Partition function of an Ising spin glass on a random cubic graph

Spins σ = ±1 on sites a to h have H = −ΣJσσ′ over 12 bonds.
J = 1: ae, af, ag, cf, fg
J = −1: bd, be, bh, cd, ch, de, gh
Bound ln Z at kT = 1.

Bounds are rounded outwards (lower ones down, upper ones up), and the gaps between them come from the printed numbers.

As a trial state, keep only the tree ae, af, bh, cd, cf, ch, fg. Correlations multiply along it, with t = tanh(1) = 0.7616, so the other bonds' J⟨σσ⟩ are: ag via f, t²; bd via hc, t³; be via hcfa, −t⁵; de via cfa, t⁴; gh via fc, t³. Gibbs–Bogoliubov adds (t² + 2t³ + t⁴ − t⁵)/T to 8 ln 2 + 7 ln cosh(1), so ln Z ≥ 10.125. Retuning the tree's correlations gives 10.955, with fg moving most, to 0.99.

If a random tree contains each bond with probability ρ, then H is the mean of tree models with couplings J/ρ, and convexity bounds ln Z from above. With the two trees
ae, ag, be, cd, de, fg, gh
af, bd, be, bh, cf, ch, gh
equally likely, ln Z ≤ 8 ln 2 + 5 ln cosh(2) + 2 ln cosh(1) ≤ 13.038. Over all 336 spanning trees, ρ is the effective resistance: 15/28 on bd, fg; 185/336 on af, ag, be, de; 4/7 on ch; 209/336 on bh, cd, cf, gh; 2/3 on ae. That gives 12.924.

Any n sites can hold Σρ ≤ n − 1, and within that limit the best ρ evens out |J|/ρ. The densest part is the whole graph, with Σ|J| = 12 for seven tree bonds. So ln Z ≤ 8 ln 2 + 7 ln cosh(12/7) ≤ 12.917, whatever the signs.

Splitting Z by the relative signs of some spins merges them into one, which feels the sum of their fields. Each line bounds one branch's ln Z with its own best ρ, after any constant ΣJσσ′/T among the merged spins.
b = d: field −c − 2e − h; −1 + 7 ln 2 + ln cosh(2) + 5 ln cosh(9/5) ≤ 10.8461
b = −d: field c − h; 1 + 7 ln 2 + 5 ln cosh(8/5) + ln cosh(1) ≤ 11.0199
b = d = c: field −2e + f − 2h; −2 + 6 ln 2 + 5 ln cosh(2) ≤ 8.784
b = d = −c: field −2e − f; 6 ln 2 + ln cosh(2) + 3 ln cosh(5/3) + ln cosh(1) ≤ 8.944
b = −d = c: field f − 2h; 2 + 6 ln 2 + ln cosh(2) + 3 ln cosh(5/3) + ln cosh(1) ≤ 10.944
b = −d = −c: field −f; 6 ln 2 + 2 ln cosh(3/2) + 3 ln cosh(1) ≤ 7.172
b = d = c = g: field a − 2e + 2f − 3h; −2 + 5 ln 2 + ln cosh(3) + 3 ln cosh(7/3) ≤ 8.7238
b = d = c = −g: field −a − 2e − h; −2 + 5 ln 2 + 2 ln cosh(2) + 2 ln cosh(1) ≤ 4.9834
b = d = −c = g: field a − 2e − h; 5 ln 2 + 2 ln cosh(2) + 2 ln cosh(1) ≤ 6.9834
b = d = −c = −g: field −a − 2e − 2f + h; 5 ln 2 + 3 ln cosh(7/3) + ln cosh(1) ≤ 8.8482
b = −d = c = g: field a + 2f − 3h; 2 + 5 ln 2 + ln cosh(3) + 2 ln cosh(2) + ln cosh(1) ≤ 10.8589
b = −d = c = −g: field −a − h; 2 + 5 ln 2 + 4 ln cosh(1) ≤ 7.2009
b = −d = −c = g: field a − h; 5 ln 2 + 4 ln cosh(1) ≤ 5.2009
b = −d = −c = −g: field −a − 2f + h; 5 ln 2 + 2 ln cosh(2) + 2 ln cosh(1) ≤ 6.9834
The table sums Z over these branches and those of further splits, giving each its own retuned tree for the lower bound. The spins are picked greedily for the upper bound, in an untimed search. Gaps are relative to ln Z − 8 ln 2, which by enumeration is 5.493.
spins merged | ln Z ≥ | ln Z ≤ | gap | time
bd | 11.015 | 11.630 | 11% | 0.06 s
bdc | 11.027 | 11.186 | 2.9% | 0.1 s
bdcg | 11.035 | 11.141 | 1.9% | 0.1 s
bdcga | 11.038 | 11.039 | 0.018% | 0.02 s

Of two rings of 3 bonds, bde is frustrated; of two rings of 4 bonds, none is frustrated. Enumeration gives the levels −10 (×2), −8 (×4), −6 (×10), −4 (×32), … and ln Z = 11.038. Bethe's choice ρ = 1 gives 10.751, which the bounds already show to be too low. At other temperatures, without branching, ln Z is bounded as follows.
T | tree ≥ | exact | reweighted ≤
4 | 5.79 | 5.92 | 6.17
2 | 6.78 | 7.07 | 7.86
1/2 | 20.72 | 20.73 | 24.71
1/4 | 40.69 | 40.69 | 48.70